Anticommuting sets for eight Majorana fermions with eight couplings

The γᵢ are Hermitian, with γᵢγⱼ + γⱼγᵢ = 2δᵢⱼ, and act on 16 states, of both fermion parities. A string is a Hermitian product such as iγ₁γ₂, and squares to 1. Enclose the lowest eigenvalue E₀ of
  (a) H = −2iγ₁γ₃ − iγ₁γ₄ + 2iγ₁γ₈ + 2iγ₆γ₈ − γ₁γ₄γ₆γ₇ + 2γ₂γ₃γ₄γ₈ + γ₂γ₅γ₆γ₈ + 2γ₃γ₅γ₆γ₈
  (b) H = 2iγ₁γ₃ + iγ₁γ₄ − 2iγ₁γ₈ + 2iγ₆γ₈ + 2γ₁γ₄γ₆γ₇ − γ₂γ₃γ₄γ₈ + γ₂γ₅γ₆γ₈ + γ₃γ₅γ₆γ₈

Bounds are rounded outwards (lower ones down, upper ones up). Percentages come from the rounded numbers as printed.

(a) Giving each term its own lowest eigenvalue, E₀ ≥ −13. These terms anticommute:
  iγ₁γ₃ with iγ₁γ₄, iγ₁γ₈, γ₁γ₄γ₆γ₇, γ₂γ₃γ₄γ₈, γ₃γ₅γ₆γ₈
  iγ₁γ₄ with iγ₁γ₈, γ₂γ₃γ₄γ₈
  iγ₁γ₈ with iγ₆γ₈, γ₁γ₄γ₆γ₇, γ₂γ₃γ₄γ₈, γ₂γ₅γ₆γ₈, γ₃γ₅γ₆γ₈
  iγ₆γ₈ with γ₁γ₄γ₆γ₇, γ₂γ₃γ₄γ₈
  γ₁γ₄γ₆γ₇ with γ₂γ₃γ₄γ₈, γ₂γ₅γ₆γ₈, γ₃γ₅γ₆γ₈
  γ₂γ₅γ₆γ₈ with γ₃γ₅γ₆γ₈
A sum Σ aP of mutually anticommuting strings squares to Σ a², so it is at least −√(Σ a²). Splitting the terms into such groups,
  −2iγ₁γ₃ − iγ₁γ₄ + 2iγ₁γ₈ + 2γ₂γ₃γ₄γ₈ ≥ −√(4 + 1 + 4 + 4) = −√13
  −γ₁γ₄γ₆γ₇ + γ₂γ₅γ₆γ₈ + 2γ₃γ₅γ₆γ₈ ≥ −√(1 + 1 + 4) = −√6
  2iγ₆γ₈ ≥ −2
and E₀ ≥ −2 − √6 − √13 ≥ −8.0551.

Putting a = ⟨P⟩ gives Σ⟨P⟩² ≤ 1 on any such set. These inequalities can be added with weights, even where the sets overlap. The weighted sets
  5 × {iγ₁γ₃, iγ₁γ₄, iγ₁γ₈, γ₂γ₃γ₄γ₈}
  6 × {iγ₁γ₈, iγ₆γ₈, γ₁γ₄γ₆γ₇, γ₂γ₃γ₄γ₈}
  3 × {iγ₁γ₃, iγ₁γ₈, γ₁γ₄γ₆γ₇, γ₃γ₅γ₆γ₈}
  4 × {iγ₁γ₈, γ₁γ₄γ₆γ₇, γ₂γ₅γ₆γ₈, γ₃γ₅γ₆γ₈}
add up to 8⟨iγ₁γ₃⟩² + 5⟨iγ₁γ₄⟩² + 18⟨iγ₁γ₈⟩² + 6⟨iγ₆γ₈⟩² + 13⟨γ₁γ₄γ₆γ₇⟩² + 11⟨γ₂γ₃γ₄γ₈⟩² + 4⟨γ₂γ₅γ₆γ₈⟩² + 7⟨γ₃γ₅γ₆γ₈⟩² ≤ 18. By Cauchy–Schwarz, with each squared coupling divided by its coefficient in that sum,
  ⟨H⟩² ≤ 18·(4/8 + 1/5 + 4/18 + 4/6 + 1/13 + 4/11 + 1/4 + 4/7) = 513671/10010,
so E₀ ≥ −7.1636.

For an upper bound, start from the uniform mixture with iγ₁γ₃ = 1, iγ₂γ₅ = iγ₆γ₈ = −1. With c = cos θ and s = sin θ, U = exp(iθG/2) has U†PU = cP + i·sPG if P anticommutes with G. Apply U in turn for
  G = iγ₂γ₃, c₁ = 4/5, s₁ = 3/5
  G = γ₂γ₃γ₄γ₆, c₂ = 15/17, s₂ = −8/17
  G = γ₁γ₂γ₅γ₆, c₃ = 12/13, s₃ = −5/13
Only products of the fixed strings have nonzero means in the starting state, so ⟨iγ₁γ₃⟩ = c₁c₂c₃ = 144/221, ⟨iγ₁γ₄⟩ = s₁s₂s₃ = 24/221, ⟨iγ₁γ₈⟩ = c₁s₃ = −4/13, ⟨iγ₆γ₈⟩ = −c₂c₃ = −180/221, ⟨γ₁γ₄γ₆γ₇⟩ = 0, ⟨γ₂γ₃γ₄γ₈⟩ = s₂c₃ = −96/221, ⟨γ₂γ₅γ₆γ₈⟩ = −c₁c₃ = −48/65, ⟨γ₃γ₅γ₆γ₈⟩ = −s₁ = −3/5. This gives ⟨H⟩ = −2·(144/221) − 24/221 + 2·(−4/13) + 2·(−180/221) + 2·(−96/221) − 48/65 + 2·(−3/5) = −7142/1105 ≤ −6.4633.

Hence −7.1636 ≤ E₀ ≤ −6.4633, a gap of 11% of the trial energy's depth below the spectrum's mean (at 0). Numerically (uncertified) E₀ ≈ −6.8835, so the upper bound has 60% of the slack.

(b) Term by term, E₀ ≥ −12. Grouping the terms,
  2iγ₁γ₃ + iγ₁γ₄ ≥ −√(4 + 1) = −√5
  2γ₁γ₄γ₆γ₇ − 2iγ₁γ₈ − γ₂γ₃γ₄γ₈ + 2iγ₆γ₈ ≥ −√(4 + 4 + 1 + 4) = −√13
  γ₂γ₅γ₆γ₈ + γ₃γ₅γ₆γ₈ ≥ −√(1 + 1) = −√2
and E₀ ≥ −√2 − √5 − √13 ≥ −7.2559.

The weighted sets
  4 × {iγ₁γ₃, iγ₁γ₄, iγ₁γ₈, γ₂γ₃γ₄γ₈}
  5 × {iγ₁γ₈, iγ₆γ₈, γ₁γ₄γ₆γ₇, γ₂γ₃γ₄γ₈}
  2 × {iγ₁γ₃, iγ₁γ₈, γ₁γ₄γ₆γ₇, γ₃γ₅γ₆γ₈}
  3 × {iγ₁γ₈, γ₁γ₄γ₆γ₇, γ₂γ₅γ₆γ₈, γ₃γ₅γ₆γ₈}
add up to 6⟨iγ₁γ₃⟩² + 4⟨iγ₁γ₄⟩² + 14⟨iγ₁γ₈⟩² + 5⟨iγ₆γ₈⟩² + 10⟨γ₁γ₄γ₆γ₇⟩² + 9⟨γ₂γ₃γ₄γ₈⟩² + 3⟨γ₂γ₅γ₆γ₈⟩² + 5⟨γ₃γ₅γ₆γ₈⟩² ≤ 14. By Cauchy–Schwarz,
  ⟨H⟩² ≤ 14·(4/6 + 1/4 + 4/14 + 4/5 + 4/10 + 1/9 + 1/3 + 1/5) = 3839/90,
so E₀ ≥ −6.5312.

For an upper bound, start from the uniform mixture with iγ₁γ₃ = iγ₂γ₅ = iγ₆γ₈ = −1. Apply U in turn for
  G = iγ₁γ₆, c₁ = 12/13, s₁ = 5/13
  G = γ₃γ₄γ₆γ₇, c₂ = 12/13, s₂ = 5/13
  G = iγ₃γ₄, c₃ = 12/13, s₃ = 5/13
  G = iγ₂γ₃, c₄ = 12/13, s₄ = 5/13
Then ⟨iγ₁γ₃⟩ = −c₁c₂c₃c₄ = −20736/28561, ⟨iγ₁γ₄⟩ = −c₁c₂s₃ = −720/2197, ⟨iγ₁γ₈⟩ = s₁ = 5/13, ⟨iγ₆γ₈⟩ = −c₁c₂ = −144/169, ⟨γ₁γ₄γ₆γ₇⟩ = −c₁s₂c₃ = −720/2197, ⟨γ₂γ₃γ₄γ₈⟩ = 0, ⟨γ₂γ₅γ₆γ₈⟩ = −c₁c₂c₄ = −1728/2197, ⟨γ₃γ₅γ₆γ₈⟩ = −c₁c₂s₄ = −720/2197. This gives ⟨H⟩ = 2·(−20736/28561) − 720/2197 − 2·(5/13) + 2·(−144/169) + 2·(−720/2197) − 1728/2197 − 720/2197 ≤ −6.0228.

Hence −6.5312 ≤ E₀ ≤ −6.0228, a gap of 8.4% of the trial energy's depth below the spectrum's mean (at 0). Numerically E₀ ≈ −6.2945, so the upper bound has 53% of the slack.